Is the CCSD density matrix that of any state? Tetrafluoroethylene (C₂F₄) with C1–C2 at 2.3 Å, (6e, 5o)

The model geometry is planar D2h, with these bond lengths in Å: C1–F1, C1–F2, C2–F3, C2–F4 1.32; C1–C2 1.33. Angle: F1–C1–C2 124°. From there C1–C2 is set to 2.3 Å, the pieces moving rigidly. H is the Coulomb Hamiltonian of 6 electrons in the 5 natural orbitals of a ¹Ag CASSCF/6-31G solution, with 21 inner orbitals (5 ag, 1 b₁g, 4 b₃g, 1 au, 5 b₁u, 4 b₂u, 1 b₃u) kept full. This finite model is defined by its integrals in double precision, and its lower bounds say nothing about the continuum.

Orbitals (D2h labels; main atomic weights):
1 (b₂g): π(C–F); F 2p 87%, C 2p 13%
2 (ag): σ(C1–C2); C 2s 52%, C 2p 43%
3 (b₁u): σ*(C1–C2); C 2s 60%, C 2p 28%
4 (b₃u): mixed π; C 2p 87%, F 2p 12%
5 (b₂g): π*(C1–C2); C 2p 86%, F 2p 13%

The determinant Φ with occupations |22200⟩ lies at −473.0638 hartree. E is H's lowest singlet eigenvalue, in millihartree (mEh) from there, and −E will be called the correlation energy. Which positivity conditions do the CCSD moments break, and does that take the CCSD energy below E?

Energy bounds are rounded outwards (lower ones down, upper ones up), and the Hartree–Fock, MP2, CCSD and CCSD(T) energies towards E. The bounds' gaps, and the percentages that follow, come from the printed numbers.

⟨H⟩ is linear in the one- and two-electron density matrices (the moments), so its minimum under conditions that every state obeys is a lower bound, here certified in interval arithmetic. The minimizing moments are called the optimum. With annihilators a, occupations n = a†a and their total N, ⟨B†B⟩ ≥ 0 for any linear combination B of monomials aa (D), a†a† (Q) or a†a (G). For aaa (T1) or a†aa (T2), the three-electron terms cancel in ⟨B†B + BB†⟩ ≥ 0. The moments are spin-invariant, and obey the sum rules ⟨X(N − 6)⟩ = ⟨XS_z⟩ = 0 for X = 1 or a†a.

Full CI (17 ¹Ag functions) gives a state Ψ with the leading weights |22200⟩ 0.758, |22020⟩ 0.165, |21111⟩ 0.062, |20202⟩ 0.012, |20022⟩ 0.0018, |02202⟩ 0.00027. Ψ proves E ≤ −46.493 and is numerically exact, so a lower bound's gap to that is its own slack. MP2, CCSD (iterated from the CISD amplitudes) and CCSD(T) are floating-point values for the same H, on the restricted Hartree–Fock solution that Φ relaxes to. Its HOMO–LUMO gap is 0.43 hartree. In mEh from Φ, it lies at −0.001, MP2 at −13.661, CCSD at −48.081 and CCSD(T) at −48.114.

The CCSD moments are symmetrized matrix elements between its left (Λ) and right states. They obey the sum rules and give its energy, but since the two states differ, squares need not be positive. Like the optima, they are uncertified. In this selection, n with no arrow counts both spins, and S is an orbital's spin.
rounded mean of | Ψ | CCSD | DQG+T1+T2 | DQG
n₁ | 1.999 | 1.999 | 1.999 | 1.997
n₂ | 1.910 | 1.889 | 1.909 | 1.905
n₃ | 1.603 | 1.472 | 1.600 | 1.556
n₄ | 0.397 | 0.528 | 0.399 | 0.441
n₅ | 0.091 | 0.112 | 0.092 | 0.101
a†₄↑a†₄↓a₃↓a₃↑ | −0.359 | −0.409 | −0.358 | −0.366
a†₅↑a†₅↓a₂↓a₂↑ | −0.113 | −0.141 | −0.111 | −0.098
a†₅↑a†₅↓a₁↓a₁↑ | −0.018 | −0.017 | −0.019 | −0.030
S₂·S₃ | −0.033 | −0.033 | −0.034 | −0.040
S₄·S₅ | −0.033 | −0.033 | −0.034 | −0.039

An eigenvalue is the least value of a condition's mean square over B with coefficients of norm 1. For the CCSD moments:
condition | eigenvalue | its operator B
D | −0.016 | 0.65 a₄↓a₄↑ − 0.62 a₅↓a₅↑ + 0.42 a₃↓a₃↑ − 0.11 a₂↓a₂↑ + …
Q | −0.014 | 0.76 a†₃↑a†₃↓ − 0.46 a†₂↑a†₂↓ + 0.45 a†₄↑a†₄↓ − 0.11 a†₅↑a†₅↓ + …
G | −0.013 | 0.53 a†₃↑a₄↑ + 0.53 a†₃↓a₄↓ + 0.33 a†₂↑a₅↑ + 0.33 a†₂↓a₅↓ + 0.32 a†₄↑a₃↑ + …
T1 | −0.016 | 0.65 a₄↓a₄↑a₁↑ − 0.62 a₅↓a₅↑a₁↑ + 0.42 a₃↓a₃↑a₁↑ − 0.11 a₂↓a₂↑a₁↑ + …
T2 | −0.022 | 0.53 a†₃↓a₄↓a₄↑ + 0.41 n₃↓a₃↑ − 0.37 n₄↓a₃↑ − 0.36 n₄↑a₃↑ − 0.29 n₅↑a₃↑ + …

CCSD violates D, for example on orbitals 3 [σ*(C1–C2)] and 4 [mixed π]. Take B₁ = a₃↓a₃↑ and B₂ = a₄↓a₄↑.
rounded mean of | Ψ | CCSD
B₁†B₁ = n₃↑n₃↓ | 0.770 | 0.699
B₂†B₂ = n₄↑n₄↓ | 0.167 | 0.227
B₁†B₂ = a†₃↑a†₃↓a₄↓a₄↑ | −0.359 | −0.409
For B = B₁ + 2B₂, the last column gives ⟨B†B⟩ = 0.699 + 4×0.227 − 4×0.409 = −0.029, against 0.002 in Ψ.

CCSD violates Q, for example on orbitals 3 [σ*(C1–C2)] and 4 [mixed π]. Take B₁ = a†₄↑a†₄↓ and B₂ = a†₃↑a†₃↓.
rounded mean of | Ψ | CCSD
B₁†B₁ = (1−n₄↑)(1−n₄↓) = 1 − n₄↑ − n₄↓ + n₄↑n₄↓ | 0.770 | 0.699
B₂†B₂ = (1−n₃↑)(1−n₃↓) = 1 − n₃↑ − n₃↓ + n₃↑n₃↓ | 0.167 | 0.227
B₁†B₂ = a₄↓a₄↑a†₃↑a†₃↓ = a†₃↑a†₃↓a₄↓a₄↑ | −0.359 | −0.409
For B = B₁ + 2B₂, the last column gives ⟨B†B⟩ = 0.699 + 4×0.227 − 4×0.409 = −0.029, against 0.002 in Ψ.

CCSD violates G, for example on orbitals 2 [σ(C1–C2)], 3 [σ*(C1–C2)], 4 [mixed π] and 5 [π*(C1–C2)]. Take B₁ = a†₃↑a₅↓ and B₂ = a†₂↑a₄↓.
rounded mean of | Ψ | CCSD
B₁†B₁ = (1−n₃↑)n₅↓ = n₅↓ − n₃↑n₅↓ | 0.0079 | 0.0047
B₂†B₂ = (1−n₂↑)n₄↓ = n₄↓ − n₂↑n₄↓ | 0.0077 | 0.0043
B₁†B₂ = a†₅↓a₃↑a†₂↑a₄↓ = −a†₂↑a†₅↓a₄↓a₃↑ | 0.0010 | 0.0079
In the last column the cross term's size exceeds the Cauchy–Schwarz limit √(0.0047×0.0043) = 0.0045. For B = B₁ − B₂, ⟨B†B⟩ = 0.0047 + 0.0043 − 2×0.0079 = −0.0068, against 0.0136 in Ψ.

CCSD violates T1, for example on orbitals 1 [π(C–F)], 3 [σ*(C1–C2)] and 4 [mixed π]. Take B₁ = a₃↓a₃↑a₁↑ and B₂ = a₄↓a₄↑a₁↑ (braces are anticommutators).
rounded mean of | Ψ | CCSD
{B₁†, B₁} = n₁↑n₃↑n₃↓ + (1−n₁↑)(1−n₃↑)(1−n₃↓) = 1 − n₁↑ − n₃↑ − n₃↓ + n₁↑n₃↑ + n₁↑n₃↓ + n₃↑n₃↓ | 0.770 | 0.698
{B₂†, B₂} = n₁↑n₄↑n₄↓ + (1−n₁↑)(1−n₄↑)(1−n₄↓) | 0.167 | 0.227
{B₁†, B₂} = [n₁↑ + (1−n₁↑)]a†₃↑a†₃↓a₄↓a₄↑ = a†₃↑a†₃↓a₄↓a₄↑ | −0.359 | −0.409
For B = B₁ + 2B₂, the last column gives ⟨B†B + BB†⟩ = 0.698 + 4×0.227 − 4×0.409 = −0.030, against 0.002 in Ψ.

CCSD violates T2, for example on orbitals 1 [π(C–F)], 3 [σ*(C1–C2)] and 4 [mixed π]. Take B₁ = a†₁↓a₄↓a₄↑ and B₂ = a†₁↓a₃↓a₃↑.
rounded mean of | Ψ | CCSD
{B₁†, B₁} = (1−n₁↓)n₄↑n₄↓ + n₁↓(1−n₄↑)(1−n₄↓) = n₁↓ − n₁↓n₄↑ − n₁↓n₄↓ + n₄↑n₄↓ | 0.770 | 0.699
{B₂†, B₂} = (1−n₁↓)n₃↑n₃↓ + n₁↓(1−n₃↑)(1−n₃↓) | 0.168 | 0.227
{B₁†, B₂} = [(1−n₁↓) + n₁↓]a†₄↑a†₄↓a₃↓a₃↑ = a†₄↑a†₄↓a₃↓a₃↑ | −0.359 | −0.409
In the last column the cross term's size exceeds the Cauchy–Schwarz limit √(0.699×0.227) = 0.398. For B = B₁ + 2B₂, ⟨B†B + BB†⟩ = 0.699 + 4×0.227 − 4×0.409 = −0.029, against 0.006 in Ψ.

The lower bounds L are:
conditions | L | gap over −E | seconds
DQ | −426.393 | 817% | 0.03
DQG | −47.844 | 2.9% | 0.05
DQG+T1 | −46.973 | 1.0% | 0.09
DQG+T1+T2 | −46.576 | 0.18% | 0.2
Each comes with an identity ⟨H⟩ − L = a sum of squares, which holds for any moments that obey the sum rules. Split by condition, the certificates found give, in mEh:
certificate | moments | D | Q | G | T1 | T2 | rounding | ⟨H⟩ − L
DQ | Ψ | 24.680 | 355.219 | – | – | – | 0.001 | 379.900
DQ | CCSD | 23.665 | 354.646 | – | – | – | 0.001 | 378.312
DQG | Ψ | 0.204 | 0.591 | 0.555 | – | – | 0.001 | 1.351
DQG | CCSD | −0.356 | 0.037 | 0.080 | – | – | 0.002 | −0.237
DQG+T1 | Ψ | 0.000 | 0.064 | 0.104 | 0.311 | – | 0.001 | 0.480
DQG+T1 | CCSD | 0.000 | −0.822 | −0.065 | −0.222 | – | 0.001 | −1.108
DQG+T1+T2 | Ψ | 0.000 | 0.006 | 0.004 | 0.010 | 0.063 | 0.000 | 0.083
DQG+T1+T2 | CCSD | 0.000 | −0.196 | −0.131 | −0.008 | −1.171 | 0.001 | −1.505

DQG already shows that CCSD is below E, and DQG+T1+T2 puts it at least 1.505 mEh below (about 3.2% of −E). The most negative term of the DQG certificate is from D. DQG already shows that CCSD(T) is below E, and DQG+T1+T2 puts it at least 1.538 mEh below (about 3.3% of −E). MP2 is at least 32.832 mEh above E (about 71% of −E).